Barta's bound for the Heisenberg model on a 9-site fragment of the honeycomb lattice

For 9 spins 1/2, H = Σ Sᵢ·Sⱼ over 9 bonds: 1–4, 2–3, 2–5, 3–6, 4–5, 4–7, 5–8, 6–9, 8–9. Bound the lowest energy E with total Sᶻ = 1/2, and the step from E to the lowest energy with Sᶻ = 3/2.

Bounds are rounded outwards (lower ones down, upper ones up) unless marked “about”. Errors and the step's range come from the printed bounds.

Rotating the sublattice {2,4,6,8} by π about z (Marshall) makes every exchange element −1/2, so E ≥ min Hψ/ψ for any ψ > 0 on the 126 configurations with 4 spins down. By Lieb–Mattis the ground state has spin (5 − 4)/2 = 1/2, so E is its energy. If a counts antiparallel bonds, ψ = 1 has Hψ/ψ = 2.25 − a. As a is at most 9 and averages 9×2×4×5/(9×8) = 5, −6.75 ≤ E ≤ −2.750.

Take ψ = tᵃ with t = 1.42. Exchanging an antiparallel bond's spins adds −½t^(the change in a) to the diagonal energy. The worst configuration at each a:
a | configurations | down spins of the worst | Hψ/ψ
9 | 1 | {2,4,6,8} | −2.25 − ½(6t⁻² + 2t⁻³ + t⁻⁴) ≥ −4.211
8 | 3 | {3,4,5,9} | −1.75 − ½(2 + 2t⁻¹ + 4t⁻²) ≥ −4.447
7 | 11 | {3,4,6,8} | −1.25 − ½(t² + 1 + t⁻¹ + 4t⁻²) ≥ −4.103
6 | 36 | {2,4,5,6} | −0.75 − ½(t³ + 4 + t⁻²) ≥ −4.430
5 | 29 | {1,2,3,9} | −0.25 − ½(t³ + t² + 2 + t⁻²) ≥ −3.938
4 | 24 | {1,3,4,6} | 0.25 − ½(3t² + 1) ≥ −3.275
3 | 19 | {2,3,5,8} | 0.75 − ½(t⁴ + 2t²) ≥ −3.300
2 | 3 | {2,3,6,9} | 1.25 − ½(t³ + t²) ≥ −1.190
So E ≥ −4.447. Raising t worsens the row a = 6, and lowering it a = 8. Numerically, those values of a hold 24% and 17% of the true state's weight.

For comparison, H is the sum of the stars of 2 and 3 bonds around {2,4,6,8}, with the minima −(2 + 2)/4 and −(3 + 2)/4, so E ≥ −3×1 − 1.25 = −4.25.

The eigenvector certifies −3.90262 ≤ E ≤ −3.90261. Barta's and Rayleigh's bounds, each optimized, with parameters counted after symmetry and errors relative to that upper end:
  tᵃ (1 parameter): −4.440 (14%) and −3.712 (4.9%)
  a factor per bond and site (10 parameters): −4.031 (3.3%) and −3.821 (2.1%)
  + pairs at distance 2 (17 parameters): −3.985 (2.1%) and −3.9000 (0.067%)
  + all pairs (18 parameters): −3.969 (1.7%) and −3.9005 (0.054%)
Rayleigh's best t is about 1.616, and at its unrounded value Barta's bound is about −5.3.

With 3 spins down, such functions give [−3.345, −3.2917]. So by them alone the step lies between −3.345 + 3.9005 = 0.5555 and −3.2917 + 3.969 = 0.6773. That sector's eigenvector certifies [−3.29349, −3.29348], and the two eigenvectors narrow the difference to [0.60912, 0.60914].